Grand potential of free fermions on the dual bow-tie lattice with two types of bond at T = 1

The infinite dual bow-tie lattice has sites A, B and C in each cell (r₁,r₂). With a bare letter meaning cell 0, the bonds of type 1 are the translates of A–B, A–B(1,0), B–C and B–C(−1,0); those of type 2 are the translates of A–C(0,−1). Spinless fermions hop with the one-particle matrix h, whose elements are −1 on type 1 and −2 on type 2, with site energies 1 measured from the chemical potential. With Boltzmann's constant 1, bound W = 1/2 − T ln 2 − Ω, where Ω is the grand potential per site.

Bounds are rounded outwards (lower ones down, upper ones up), and the gaps between them come from the printed numbers.

Over h's eigenvalues ε, Ω = ⟨ε⟩/2 − T⟨ln 2cosh(ε/2T)⟩. So W is the mean of g(x) = ln cosh((1/2)√x) over the spectrum of x = h². As a sum of T ln(1 + x/ν²) over Matsubara frequencies ν, g has derivatives of alternating sign. The largest absolute row sum of h is 5, so x ≤ 25.

Summing the squares in a row of hᵏ gives the diagonal of h²ᵏ.
At A and C, h²: 2² + 3×1² = 7; h⁴: 7² + 4² + 5×2² + 4×1² = 89; h⁶: 22² + 19² + 2×13² + 3×6² + 4×4² + 4×3² + 6×2² = 1415; h⁸: 89² + 72² + 2×44² + 40² + 2×38² + 2×26² + 2×22² + 4×16² + 7×8² + 4×6² + 2×4² + 6×2² = 25457.
At B, h²: 5×1² = 5; h⁴: 5² + 10×2² = 65; h⁶: 5×13² + 6×6² + 2×4² + 8×2² = 1125; h⁸: 65² + 4×44² + 4×38² + 2×36² + 2×16² + 8×8² + 8×6² + 2×4² + 4×2² = 21697.

For k = 0, 1, …, the moments mₖ = ⟨xᵏ⟩ begin 1, 19/3, 81, 3955/3, 72611/3, 477873, 9888497, 633658163/3. The means of (25 − x)xᵏ begin 56/3, 232/3, 2120/3, 26264/3, 381656/3, 2058328.

A Gauss, Radau or Lobatto rule replaces the spectrum by a few weighted nodes with the same moments up to order K, fixing none, one or both ends of x's range as nodes. The others are the roots of a polynomial that is orthogonal under the weight which vanishes at those ends. The rule integrates a Hermite interpolant of g, whose remainder has one sign, so rules with a node at 0 give lower bounds and the others upper bounds.
K = 1: Lobatto gives (56/75) g(0) + (19/75) g(25), so W ≥ 0.459.
   Gauss gives g(19/3), so W ≤ 0.643.
K = 2: Radau gives (368/729) g(0) + (361/729) g(243/19), so W ≥ 0.555.
   Radau gives (196/219) g(29/7) + (23/219) g(25) ≈ 0.4003 + 0.1905, so W ≤ 0.591.
K = 3: Lobatto gives 0.40815 g(0) + 0.53353 g(265/29) + (503/8625) g(25) ≈ 0 + 0.4619 + 0.1058, so W ≥ 0.5677.
   Gauss, from the roots of 23x² − 453x + 1006, gives 0.74083 g(2.5512) + 0.259170 g(17.1444) ≈ 0.21472 + 0.36101, so W ≤ 0.5758.
K = 4: Radau, from the roots of 1006x² − 26159x + 125153, gives 0.3273 g(0) + 0.5169 g(6.321) + 0.1558 g(19.68) ≈ 0 + 0.3317 + 0.2394, so W ≥ 0.5711.
   Radau, from the roots of 507x² − 7648x + 12491, gives 0.64489 g(1.863) + 0.318052 g(13.2214) + 0.037062 g(25) ≈ 0.1398 + 0.3661 + 0.0672, so W ≤ 0.5731.
K = 5: Lobatto, from the roots of 12491x² − 256754x + 932133, gives 0.2734 g(0) + 0.4875 g(4.709) + 0.212005 g(15.8457) + 0.02713 g(25) ≈ 0 + 0.24374 + 0.27893 + 0.04920, so W ≥ 0.57187.
   Gauss, from the roots of 7681x³ − 253699x² + 2018543x − 2360605, gives 0.563381 g(1.40800) + 0.3393564 g(10.18) + 0.09726212 g(21.4414) ≈ 0.093832 + 0.319837 + 0.158712, so W ≤ 0.57239.
K = 6: Radau, from the roots of 181585x³ − 6869851x² + 70399859x − 164314393, gives 0.21615 g(0) + 0.45073 g(3.3091) + 0.258293 g(12.3105) + 0.074826 g(22.213) ≈ 0 + 0.16528 + 0.28171 + 0.12513, so W ≥ 0.57212.
   Radau, from the roots of 597295x³ − 16871107x² + 113866913x − 113173801, gives 0.517792 g(1.19731) + 0.334916 g(8.55901) + 0.1283295 g(18.48953) + 0.01896288 g(25) ≈ 0.073912 + 0.275263 + 0.188683 + 0.034390, so W ≤ 0.57225.

Gaps are relative to the last row's midpoint, W ≈ 0.572, and K = 9 is skipped.
K | W ≥ | W ≤ | gap/W
6 | 0.57212 | 0.57225 | 0.023%
7 | 0.572174 | 0.572209 | 0.0061%
8 | 0.5721886 | 0.5721978 | 0.0016%
10 | 0.57219277 | 0.57219347 | 0.00012%
11 | 0.57219302 | 0.57219322 | 3.5×10⁻⁵%
These rules and 20 exact moments took 0.1 s. The high-temperature series begins 19/24 − 27/64 + 791/1728 − 176341/276480 ≈ 0.1897, with growing terms from the second on. Over a range of T, K = 8 gives:
T | W ≥ | W ≤
4 | 0.191736 | 0.191737
2 | 0.353816 | 0.353817
1 | 0.572188 | 0.572198
1/2 | 0.77573 | 0.77667
1/4 | 0.9124 | 0.9208

Now reverse the hopping's sign on the bond B–C and its translates.
At A and C, h²: 2² + 3×1² = 7; h⁴: 7² + 4² + 4×2² + 4×1² = 85; h⁶: 22² + 19² + 2×11² + 2×6² + 4×3² + 4×2² = 1211.
At B, h²: 5×1² = 5; h⁴: 5² + 8×2² = 57; h⁶: 13² + 4×11² + 4×6² + 4×2² = 813.
The moments become 1, 19/3, 227/3, 3235/3, 48643/3, 748339/3, …, first differing at m₂. With the same K for both models, it takes K = 4 to prove that this lowers Ω, by W ≥ 0.5776 against the old bound, W ≤ 0.5731.